Ground-state bootstrap of coupled anharmonic modes

On the whole of ℝ², with ħ = 1, H = ½(p_x² + p_y²) + V and
  V = 0.5x² − 2y² + y⁴ + 0.25x²y² − 0.5y³.
Bound the ground energy E₀ on both sides.

Bounds, including derived ones, are rounded outwards (lower ones down, upper ones up). Widths and growth factors come from the printed numbers, and keep two significant digits.

The ground state is invariant under x → −x. The partial derivatives of V are
  V_x = 0.5xy² + x
  V_y = 0.5x²y + 4y³ − 1.5y² − 4y
Stationarity, ⟨[H, O]⟩ = 0, gives
  O = xp_x: ⟨p_x²⟩ = 0.5⟨x²y²⟩ + ⟨x²⟩
  O = yp_y: ⟨p_y²⟩ = 0.5⟨x²y²⟩ + 4⟨y⁴⟩ − 1.5⟨y³⟩ − 4⟨y²⟩
  O = p_y: 0.5⟨x²y⟩ + 4⟨y³⟩ − 1.5⟨y²⟩ − 4⟨y⟩ = 0
So E₀ = ⟨ε⟩, with ε = 0.75x²y² + 3y⁴ − 1.25y³ + x² − 4y².

Every state has ⟨O†O⟩ ≥ 0, and the ground state also has ⟨O†[H, O]⟩ ≥ 0, as O cannot lower its energy. For O = ∂_x + W, with a polynomial W, these are ⟨P⟩ ≥ 0 and ⟨N⟩ ≥ 0, where
  P = xV_x + W² − W_x, N = ½V_xx − 2WV_x + 0.5|∇W|², and likewise in the other variables.

From below:
  O = ∂_x + 0.9x + 0.1xy: P₁ = 0.51x²y² + 0.18x²y + 1.81x² − 0.1y − 0.9
  O = ∂_y − 0.5 + 0.3y + 0.4y²: P₂ = 0.5x²y² + 4.16y⁴ − 1.26y³ − 4.31y² − 1.1y − 0.05
  ε − 0.5P₁ − 0.5P₂ = 0.245x²y² + 0.92y⁴ − 0.09x²y − 0.62y³ + 0.095x² − 1.845y² + 0.6y + 0.475
This equals −0.65 + Σ vᵀGv, where the positive pivots of G's Gaussian elimination show that it is a sum of squares:
  v = (y², y, 1), G = [0.92, −0.31, −1; −0.31, 0.155, 0.3; −1, 0.3, 1.125], pivots ≈ 0.92, 0.051, 0.011
  v = (xy, x), G = [0.245, −0.045; −0.045, 0.095], pivots ≈ 0.25, 0.087
Hence E₀ ≥ −0.65.

From above:
  O = ∂_x + 1.2x: N₃ = −1.2x²y² − 2.4x² + 0.25y² + 1.22
  O = ∂_y + 2.8y: N₄ = −2.8x²y² − 22.4y⁴ + 8.4y³ + 0.25x² + 28.4y² − 1.5y + 1.92
  −ε − 0.436N₃ − 0.135N₄ − 0.043V_y = 0.1512x²y² + 0.024y⁴ − 0.0215x²y − 0.056y³ + 0.01265x² + 0.1215y² + 0.3745y − 0.79112
This equals −1 + Σ vᵀGv:
  v = (y², y, 1), G = [0.024, −0.028, −0.04; −0.028, 0.2015, 0.18725; −0.04, 0.18725, 0.20888], pivots ≈ 0.024, 0.17, 0.025
  v = (xy, x), G = [0.1512, −0.01075; −0.01075, 0.01265], pivots ≈ 0.15, 0.012
Hence E₀ ≤ 1.

Give weight 1 to x and y and weight 2 to each momentum. Both conditions, for all O up to a total weight, and stationarity, for products of two such O, form a semidefinite program in the moments. Its least and greatest ⟨H⟩ bound E₀, and its duals are checked exactly. The width between the bounds is relative to the zero-point energy, E₀ − min V ≈ 1.87.

constraints | free moments | lower | upper | width | seconds
⟨V⟩ with position moments only | 8 | −1.6706 | none | — | 0.03
weight 2, without ⟨O†[H, O]⟩ ≥ 0 | 7 | −0.53 | none | — | 0.04
weight 2 (8 operators) | 10 | −0.53 | 0.80 | 0.71 | 0.06
weight 3 (16 operators) | 20 | 0.156 | 0.49 | 0.18 | 0.09
weight 4 (30 operators) | 30 | 0.19971 | 0.227 | 0.015 | 0.2
weight 5 (50 operators) | 48 | 0.1999812 | 0.200044 | 3.4×10⁻⁵ | 1
weight 6 (80 operators) | 65 | 0.19998617 | 0.19998627 | 5.3×10⁻⁸ | 4

Trial states give E₀ ≤ 0.2029 (Hartree product) and E₀ ≤ 0.19998621 (44 oscillator states a variable). The bootstrap's upper bound passes the first at weight 5.

With constraints left out at weight 5, each bound's distance from the opposite end of the best interval, [0.19998617, 0.19998621], grows by the factor in brackets:

restriction | lower | upper
momenta appear in no product | 0.183 (×3400) | 0.72 (×9000)
no product of two momenta | 0.19972 (×53) | 0.240 (×690)
no O above weight 2 mixes variables | 0.1979 (×420) | 0.213 (×230)
⟨O†[H, O]⟩ ≥ 0 only to weight 4, stationarity kept | 0.19971 (×55) | 0.227 (×470)
no O of weight 5 acts on y | 0.19976 (×45) | 0.226 (×450)

The same constraints bound other means. The further columns are uncertified.

mean of | certified at weight 5 | a loose optimum at weight 2, without ⟨O†[H, O]⟩ ≥ 0 | Hartree product state
y | [0.67833, 0.67849] | 0.18 | 0.68
x² | [0.42307, 0.42308] | 0.50 | 0.42
y² | [0.86203, 0.86215] | 1.12 | 0.86
x²y² | [0.34176, 0.34181] | 0.016 | 0.36
x⁴ | [0.54074, 0.54077] | not fixed | 0.52
p_x² | [0.59396, 0.59398] | 0.50 | 0.60

The covariance of x² and y² is in [−0.02300, −0.02288], so they are anticorrelated. O = x − 0.08xy has zero mean, ⟨O[H, O]⟩ ≤ 0.4499 and ⟨O²⟩ ≥ 0.382, so E₁ − E₀ ≤ 1.178 (diagonalization gives 1.033). The variance of x is at least 0.423, so the dipole sum rule makes its polarizability at least 4 × 0.423² ≥ 0.715.